Stark shift of vinyl azide at 120 kV/cm

Treat vinyl azide (SMILES C=CN=[N+]=[N-]), with the dihedral N–N–C–C near 180°, as a rigid rotor with principal axes a, b and c, ignoring nuclear spin and any torsion or inversion (whose tunnelling can average away a component of a real dipole). Its calculated dipole (B3LYP/def2-SVPD) is 1.33 D along the a axis and 0.84 D along the b axis. With no angular momentum about the field, a state is a function of the field's direction n = (x, y, z) in the frame (a, b, c). In GHz, with its rounded rotational constants, a coupling of 0.5034 per D·kV/cm and L = −i n×∇ on the unit sphere,

H = 51 L_x² + 2.69 L_y² + 2.56 L_z² − 80.3x − 50.7y.

Bound its lowest eigenvalue E, and how well 120 kV/cm orients the dipole. All claims are about this model, not about experiment.

Bounds, including derived ones and any figure marked "at least", are rounded outwards (lower ones down, upper ones up), and the field term's minimum is rounded down. Gaps and percentages come from the printed bounds.

The field term alone gives E ≥ −94.9663. To use the kinetic energy, take Barta's bound E ≥ min Hψ/ψ with ψ = exp(k·n). The linear part of this local energy is (5.25k_x − 80.3)x + (53.56k_y − 50.7)y, when k_z = 0, and the rest is −51(n×k)_x² − 2.69(n×k)_y² − 2.56(n×k)_z². Cancelling the linear part, with k ≈ (15.3, 0.947, 0), proves E ≥ −676, worse than before. The better choice k = (2.8, 0.6, 0) has

Hψ/ψ ≈ −65.6x − 18.564y − 0.922x² + 8.602xy − 20.07y² − 39.45z².

Add 39.45(x² + y² + z² − 1), which is zero, and complete the squares:

38.53(x + 0.1116y − 0.8513)² + 18.9(y − 0.2974)² + 0.0004z² − 69.045.

Done in exact fractions, this gives E ≥ −69.05.

From above, k = (3.4, 0.7, 0) has |⟨n⟩| = coth 2|k| − 1/(2|k|) = 0.8559641, with |k| = 3.471311, and energy (0.8559641/3.471311)(2.625·3.4² + 26.78·0.7² − 80.3·3.4 − 50.7·0.7). Hence E ≤ −65.354.

For a convergent ladder, keep the spherical harmonics up to J, and within the rest replace the field term by its minimum, about −94.9663. That lowers H and leaves only shell J + 1 coupled; higher shells lie above 2.56(J + 2)(J + 3) − 94.9663. At J = 0 the coupled levels solve E = −80.3²/[3(−89.72 − E)] − 50.7²/[3(−41.41 − E)], the rest of shell 1 lies at −41.28, and the bound is the least of all these.

J | lower | Ritz (upper) | gap/|E| | time
0 | −112 | 0 | 171% | 4 ms
1 | −102 | −48 | 83% | 4 ms
2 | −87 | −61 | 40% | 5 ms
3 | −70.0 | −64.7 | 8.1% | 6 ms
4 | −65.55 | −65.37 | 0.28% | 6 ms
5 | −65.4437 | −65.4366 | 0.011% | 9 ms
6 | −65.44077 | −65.44054 | 0.00035% | 10 ms
7 | −65.440692 | −65.440686 | 9.2×10⁻⁶% | 10 ms

So the exponentials miss E by 5.5% from below and 0.13% from above, and the ladder passes them at J = 4 and J = 4. Second-order perturbation theory, −(80.3²/5.25 + 50.7²/53.56)/3 = −425, is too low by at least 350. Harmonic libration about the field, with quanta 22.05 and 55.91, gives half their sum less 94.9663, or −55.99, too high by at least 9.4. Taken alone, the dipole along a gives [−61.104, −61.103] and the dipole along b gives [−14.557, −14.556]; their sum is too low by at least 10.

E is concave in the field, and its slope against the relative field is −√(80.3² + 50.7²)⟨cos⟩, for the angle between dipole and field. At 118.8 and 121.2 kV/cm it is at least −64.67798 and −66.20418, against at most −65.44068 midway. So (−64.67798 + 65.44068)/0.01 ≤ √(80.3² + 50.7²)⟨cos⟩ ≤ (−65.44068 + 66.20418)/0.01, and for vinyl azide ⟨cos⟩ lies in [0.80312, 0.80398]. The last Ritz state has ⟨n⟩ = (0.838, 0.177, 0), uncertified, for a dipole along (0.846, 0.534, 0). The next eigenvalue of this H, 5.25 above E without a field, lies in [−34.34870, −34.34787] by the last row's matrices, which is 31.0919 to 31.0929 above it.

Gaps and ratios use the printed bounds unless stated. Intermediate decimals and uncertified values are each rounded from full precision, but the libration estimate uses the printed ones. The comparisons with E use the table's best bounds, which are tighter than the worked exponentials'.